H₄³⁺ as a chain of two pairs, lowest π state: a lower bound from the local energy of a combination of Slater functions

An electron moves around these fixed nuclei, with positions (x, y, z) in bohr:
  1: charge 1 at (0, 0, −10.5)
  2: charge 1 at (0, 0, −4.5)
  3: charge 1 at (0, 0, 4.5)
  4: charge 1 at (0, 0, 10.5)
E is the lowest level that is odd in x. In atomic units, without the constant repulsion between the nuclei, H = −∇²/2 + V, where V is the sum over the nuclei of −(charge)/(distance from the nucleus). The lowest such state is χ = x times a positive function, as it has no nodes beyond those that its symmetry forces. Since ∇²χ = 0, ∇²(χf) = χΔf, where Δf = ∇²f + 2∇χ·∇f/χ.
A variational calculation with many Gaussians gives E ≈ −0.4522 (computed). The task is to prove a lower bound without a basis set.

Terms that are alike share a coefficient, and are written as sums:
  Σ is over all the nuclei
  Σ_A is over nuclei 1 and 4
  Σ_B is over nuclei 2 and 3
  Σ_K is over the pairs (1, 2) and (4, 3), 6.0 apart
  Σ_L is over the pair (2, 3), 9.0 apart
Inside a sum, a is the electron's distance from the first nucleus and b from the second. So |∇a| = 1 and Δa = 4/a, and c = ∇a·∇b is the cosine of the angle between the directions to the two nuclei. Also r² = x² + y² + z².

For a positive function P, which may have cusps but no kink across a surface, the local energy of φ = χP is
  W = Hφ/φ = V − ΔP/(2P).
For any state ψ of this symmetry, integration by parts gives ⟨ψ|H − W|ψ⟩ = ∫|∇ψ − ψ∇φ/φ|²/2 ≥ 0, so E ≥ inf W (Barta's inequality). If P is a linear combination of fixed functions, W ≥ a given bound is one linear constraint on the coefficients for each point, so the best bound comes from linear programs, and needs no integrals. Only a few constraints are active. Adding a multiple of f to P changes W at the rate ((V − W)f − Δf/2)/P. The sum of these rates, weighted by the active constraints' Lagrange multipliers, is the rate at which the best bound starts to change, so it gives the coefficient's sign. The exception is an f that outgrows P far away, as a negative coefficient would then make P negative. Limits are for ε → 0⁺. Where W diverges, the constraint is that its leading coefficient is not negative, and the rates are those of that coefficient. The rates use the printed coefficients. Multipliers and optimized values are only computed. The multipliers add up to 1, apart from those where W diverges, and negligible ones are left out. “Proved” means that P > 0 and W ≥ the bound were verified for all configurations by interval arithmetic on boxes, with 1/r as a coordinate far away, and with each pole bounded through its coefficient. Proved bounds are rounded down, and the gaps and their percentages come from the bounds and E as printed.

Far away, W tends to −k²/2 if P falls off as exp(−kr), so the bound can only approach E if k ≤ √(−2E) ≈ 0.951. Start with equal orbitals on all the nuclei, P = Σ(exp(−0.86a)). At a nucleus, W has a pole with coefficient 1.72/P minus the charge. For one nucleus of each kind:
  nucleus 1: P ≈ 1.006, coefficient 0.710
  nucleus 2: P ≈ 1.006, coefficient 0.710
No pole is negative, and E ≥ −0.624 is proved, which leaves a gap of 0.17 to the computed E. W is lowest at (0, 0, 0), 4.5 from nuclei 2 and 3, which is constraint (1).

Each new term comes from a scan of simple ones, with exponents and constants sized from the variational calculation. Every candidate in turn is added, with all the coefficients roughly optimized, and is set aside if that fails or makes them very large. One of the rest is picked by how close its bound comes to the computed E, with a penalty for a long formula. The other candidates shown are sampled afterwards, favouring those that gain, but leaving out any that beat it or nearly tie. Pairs of the candidates shown are tried too, though some may be skipped. A pair is kept only if it looks clearly better than those tried that include the term picked and have no tiny coefficient. The search also tries dropping a term that it added earlier. These tries are reported only when they are adopted.

Round 1. About 60 candidates are tried for a term βf, including these:
  f = Σ_B(exp(−0.86a)/(10 + a)), Δf = Σ_B((−3.44/(a(10 + a)) + 0.7396/(10 + a) − 4/(a(10 + a)²) + 1.72/(10 + a)² + 2/(10 + a)³) exp(−0.86a)).
  f = Σ_L(exp(−0.43a − 0.43b)), Δf = Σ_L((−1.72/a − 1.72/b + 0.3698(1 + c)) exp(−0.43a − 0.43b)).
  f = Σ_B(a exp(−0.86a)), Δf = Σ_B((4/a − 5.16 + 0.7396a) exp(−0.86a)). It outgrows P far away, so β ≥ 0.
  f = Σ_K(exp(−0.75a − 0.75b)), Δf = Σ_K((−3/a − 3/b + 1.125 + 1.125c) exp(−0.75a − 0.75b)).
  f = z² exp(−0.86√(10 + r²))/(10 + r²), Δf = (2/(10 + r²) − 7.74z²/((10 + r²)√(10 + r²)) − 18z²/(10 + r²)² + 0.7396r²z²/(10 + r²)² + 4.3r²z²/((10 + r²)²√(10 + r²)) + 8r²z²/(10 + r²)³) exp(−0.86√(10 + r²)).
With all the coefficients optimized again:
  f | rate at (1) | best β | bound
  Σ_B(exp(−0.86a)/(10 + a)) | −0.0022 | −5.7 | −0.603
  Σ_L(exp(−0.43a − 0.43b)) | 0.18 | 0.12 | −0.603
  Σ_B(a exp(−0.86a)) | 0.42 | 0.36 | −0.585
  Σ_K(exp(−0.75a − 0.75b)) | −0.00041 | no gain (meaning under about 1% of what is left to gain)
  z² exp(−0.86√(10 + r²))/(10 + r²) | −0.16 | −0.49 | −0.602
Keep Σ_B(a exp(−0.86a)), so that P = Σ(exp(−0.86a)) + β Σ_B(a exp(−0.86a)).
With β = 0.3, E ≥ −0.587 is proved, which leaves a gap of 0.13.
At the optimum, the active constraints are:
  (1) (0, 0, 7.72), 2.8 from nucleus 4: multiplier 1
  (2) (ε, 0, 4.5), on nucleus 3: the coefficient of 1/ε in W, multiplier 0.0072

Round 2. About 60 candidates are tried for a term γf, including these:
  f = z² exp(−1.5√(10 + r²)), Δf = (2 + 2.25r²z²/(10 + r²) + 1.5r²z²/((10 + r²)√(10 + r²)) − 13.5z²/√(10 + r²)) exp(−1.5√(10 + r²)).
  f = Σ_L((a² − b²) exp(−3a) + (b² − a²) exp(−3b)), Δf = Σ_L((−24a + 12b²/a + 9a² − 9b² + 12bc) exp(−3a) + (12a²/b − 24b − 9a² + 12ac + 9b²) exp(−3b)).
  f = Σ_K(exp(−0.75a − 0.75b)).
  f = Σ_K((a − b)² exp(−0.43a − 0.43b)), Δf = Σ_K((8(a − b)/a − 1.72(a − b)²/a − 8(a − b)/b − 1.72(a − b)²/b + 4(1 − c) + 0.3698(1 + c)(a − b)²) exp(−0.43a − 0.43b)).
With all the coefficients optimized again:
  f | rates at (1), (2) | weighted sum | best γ | bound
  z² exp(−1.5√(10 + r²)) | −0.00048, −0.0058 | −0.00052 | no gain
  Σ_L((a² − b²) exp(−3a) + (b² − a²) exp(−3b)) | 0.10, −390 | −2.7 | no gain
  Σ_K(exp(−0.75a − 0.75b)) | 0.041, 0.0043 | 0.041 | 42 | −0.566
  Σ_K((a − b)² exp(−0.43a − 0.43b)) | −1.4, 1.1 | −1.4 | −0.16 | −0.556
Keep Σ_K((a − b)² exp(−0.43a − 0.43b)), so that P = Σ(exp(−0.86a)) + β Σ_B(a exp(−0.86a)) + γ Σ_K((a − b)² exp(−0.43a − 0.43b)).
With γ = −0.17 and β = 0.2, E ≥ −0.558 is proved, which leaves a gap of 0.11.

Round 3. So far k = 0.86. Try other values in P = Σ(exp(−ka)) + β Σ_B(a exp(−ka)) + γ Σ_K((a − b)² exp(−0.5ka − 0.5kb)), optimizing the coefficients for each:
  k = 0.68: −0.543
  k = 0.76: −0.546
  k = 0.82: −0.551
  k = 0.86: −0.556
  k = 0.89: −0.561
  k = 0.95: −0.573
Keep k = 0.68, so that P = Σ(exp(−0.68a)) + β Σ_B(a exp(−0.68a)) + γ Σ_K((a − b)² exp(−0.34a − 0.34b)).
With γ = −0.03 and β = 0.14, E ≥ −0.544 is proved, which leaves a gap of 0.092.

Round 4. About 60 candidates are tried for a term δf, including these:
  f = Σ_B(a² exp(−0.68a)), Δf = Σ_B((10 − 5.44a + 0.4624a²) exp(−0.68a)). It outgrows P far away, so δ ≥ 0.
  f = r² exp(−0.68√(10 + r²)), Δf = (10 + 0.4624r⁴/(10 + r²) + 0.68r⁴/((10 + r²)√(10 + r²)) − 6.12r²/√(10 + r²)) exp(−0.68√(10 + r²)). It outgrows P far away, so δ ≥ 0.
  f = Σ_B(exp(−1.5a)), Δf = Σ_B((2.25 − 6/a) exp(−1.5a)).
  f = Σ_B(a³ exp(−0.68a)), Δf = Σ_B((18a − 6.8a² + 0.4624a³) exp(−0.68a)). It outgrows P far away, so δ ≥ 0.
  f = exp(−0.68√(10 + r²)), Δf = (0.4624r²/(10 + r²) + 0.68r²/((10 + r²)√(10 + r²)) − 3.4/√(10 + r²)) exp(−0.68√(10 + r²)).
  f = Σ_K((a² − b²) exp(−1.5a)), Δf = Σ_K((−12a + 6b²/a + 2.25a² − 2.25b² + 6bc) exp(−1.5a)).
  f = Σ_L(exp(−0.34a − 0.34b)/(a + b)), Δf = Σ_L((−1.36/(a(a + b)) − 1.36/(b(a + b)) + 0.2312(1 + c)/(a + b) − 4/(a(a + b)²) − 4/(b(a + b)²) + 1.36(1 + c)/(a + b)² + 4(1 + c)/(a + b)³) exp(−0.34a − 0.34b)).
With all the coefficients optimized again:
  f | best δ | bound
  Σ_B(a² exp(−0.68a)) | 0.012 | −0.539
  r² exp(−0.68√(10 + r²)) | no gain
  Σ_B(exp(−1.5a)) | 0.97 | −0.534
  Σ_B(a³ exp(−0.68a)) | no gain
  exp(−0.68√(10 + r²)) | 0.25 | −0.485
  Σ_K((a² − b²) exp(−1.5a)) | no gain
  Σ_L(exp(−0.34a − 0.34b)/(a + b)) | 6.6 | −0.488
Keep exp(−0.68√(10 + r²)), so that P = Σ(exp(−0.68a)) + β Σ_B(a exp(−0.68a)) + γ Σ_K((a − b)² exp(−0.34a − 0.34b)) + δ exp(−0.68√(10 + r²)).
With δ = 0.25, γ = −0.06 and β = 0, E ≥ −0.486 is proved, which leaves a gap of 0.034.

Round 5. The term Σ_B(a exp(−0.68a)) now adds little, as the others alone can reach −0.485.
Drop it, so that P = Σ(exp(−0.68a)) + γ Σ_K((a − b)² exp(−0.34a − 0.34b)) + δ exp(−0.68√(10 + r²)).
With δ = 0.25 and γ = −0.06, E ≥ −0.486 is proved, which leaves a gap of 0.034.
At the optimum, the active constraints are:
  (1) (1.55, 0, 6.02), 2.2 from nucleus 3: multiplier 0.87
  (2) (3.5, 0, 1.5), 4.6 from nucleus 3: multiplier 0.13

Round 6. About 60 candidates are tried for a term βf, including these:
  f = Σ_K(exp(−0.136a − 0.544b)), Δf = Σ_K((−0.544/a − 2.176/b + 0.018496(17 + 8c)) exp(−0.136a − 0.544b)).
  f = Σ_B(a exp(−3a)), Δf = Σ_B((4/a − 18 + 9a) exp(−3a)).
  f = Σ_K((b − a) exp(−0.68b)), Δf = Σ_K((−4/a + 4/b − 2.72(b − a)/b + 1.36(c − 1) + 0.4624(b − a)) exp(−0.68b)).
  f = Σ_K(exp(−0.75a − 0.75b)).
  f = Σ_K(exp(−0.68b)/(10 + a)), Δf = Σ_K((−2.72/(b(10 + a)) + 0.4624/(10 + a) − 4/(a(10 + a)²) + 1.36c/(10 + a)² + 2/(10 + a)³) exp(−0.68b)).
  f = Σ_A(exp(−0.68a)), Δf = Σ_A((0.4624 − 2.72/a) exp(−0.68a)).
  f = Σ_K((b² − a²) exp(−1.5b)), Δf = Σ_K((6a²/b − 12b − 2.25a² + 6ac + 2.25b²) exp(−1.5b)).
With all the coefficients optimized again:
  f | rates at (1), (2) | weighted sum | best β | bound
  Σ_K(exp(−0.136a − 0.544b)) | 0.063, −0.017 | 0.053 | 0.30 | −0.4774
  Σ_B(a exp(−3a)) | −0.015, −0.00026 | −0.013 | −0.36 | −0.4815
  Σ_K((b − a) exp(−0.68b)) | 0.33, −0.076 | 0.28 | 0.019 | −0.4816
  Σ_K(exp(−0.75a − 0.75b)) | 0.0083, −0.00031 | 0.0072 | 1.1 | −0.4830
  Σ_K(exp(−0.68b)/(10 + a)) | 0.0065, −0.0018 | 0.0054 | 3.7 | −0.4775
  Σ_A(exp(−0.68a)) | −0.049, −0.0051 | −0.043 | −0.24 | −0.4768
  Σ_K((b² − a²) exp(−1.5b)) | 2.3, 0.59 | 2.1 | 0.0033 | −0.4797
Keep Σ_A(exp(−0.68a)), so that P = Σ(exp(−0.68a)) + γ Σ_K((a − b)² exp(−0.34a − 0.34b)) + δ exp(−0.68√(10 + r²)) + β Σ_A(exp(−0.68a)).
With β = −0.24, δ = 0.4 and γ = −0.055, E ≥ −0.477 is proved, which leaves a gap of 0.025.
At the optimum, the active constraints are:
  (1) (2.2, 0, 5.9), 2.6 from nucleus 3: multiplier 0.45
  (2) (3.47, 0, 2.41), 4.1 from nucleus 3: multiplier 0.36
  (3) (0.01, 0, 8.73), 1.8 from nucleus 4: multiplier 0.19

Round 7. About 60 candidates are tried for a term ηf, including these:
  f = Σ_B(a² exp(−0.68a)). It outgrows P far away, so η ≥ 0.
  f = Σ_K((a − b) exp(−0.68a)), Δf = Σ_K((4/a − 2.72(a − b)/a − 4/b + 1.36(c − 1) + 0.4624(a − b)) exp(−0.68a)).
  f = Σ_K(exp(−0.68a)/(3 + b)), Δf = Σ_K((−2.72/(a(3 + b)) + 0.4624/(3 + b) − 4/(b(3 + b)²) + 1.36c/(3 + b)² + 2/(3 + b)³) exp(−0.68a)).
  f = z² exp(−1.5√(10 + r²)).
  f = Σ_L((a² − b²) exp(−1.5a) + (b² − a²) exp(−1.5b)), Δf = Σ_L((−12a + 6b²/a + 2.25a² − 2.25b² + 6bc) exp(−1.5a) + (6a²/b − 12b − 2.25a² + 6ac + 2.25b²) exp(−1.5b)).
  f = Σ_L(ab exp(−0.34a − 0.34b)), Δf = Σ_L((4a/b + 4b/a − 0.68a(3 + c) − 0.68b(3 + c) + 2c + 0.2312ab(1 + c)) exp(−0.34a − 0.34b)). It outgrows P far away, so η ≥ 0.
With all the coefficients optimized again:
  f | rates at (1), (2), (3) | weighted sum | best η | bound
  Σ_B(a² exp(−0.68a)) | −1.3, 0.53, −1.4 | −0.66 | no gain
  Σ_K((a − b) exp(−0.68a)) | 0.11, −0.017, 0.61 | 0.16 | 0.033 | −0.4736
  Σ_K(exp(−0.68a)/(3 + b)) | −0.0033, −0.0011, 0.039 | 0.0055 | 2.3 | −0.4701
  z² exp(−1.5√(10 + r²)) | −0.0016, 0.0068, −0.00023 | 0.0017 | no gain
  Σ_L((a² − b²) exp(−1.5a) + (b² − a²) exp(−1.5b)) | 1.2, 1.2, 0.79 | 1.1 | 0.00074 | −0.4762
  Σ_L(ab exp(−0.34a − 0.34b)) | −0.34, 0.23, −0.24 | −0.12 | no gain
Keep Σ_K(exp(−0.68a)/(3 + b)), so that P = Σ(exp(−0.68a)) + γ Σ_K((a − b)² exp(−0.34a − 0.34b)) + δ exp(−0.68√(10 + r²)) + β Σ_A(exp(−0.68a)) + η Σ_K(exp(−0.68a)/(3 + b)).
With η = 2.3, β = −0.83, δ = 0.7 and γ = −0.036, E ≥ −0.4706 is proved, which leaves a gap of 0.018.

In all, P = Σ(exp(−0.68a)) − 0.036 Σ_K((a − b)² exp(−0.34a − 0.34b)) + 0.7 exp(−0.68√(10 + r²)) − 0.83 Σ_A(exp(−0.68a)) + 2.3 Σ_K(exp(−0.68a)/(3 + b))
gives E ≥ −0.4706. The gap is 4.1% of the binding energy, −E.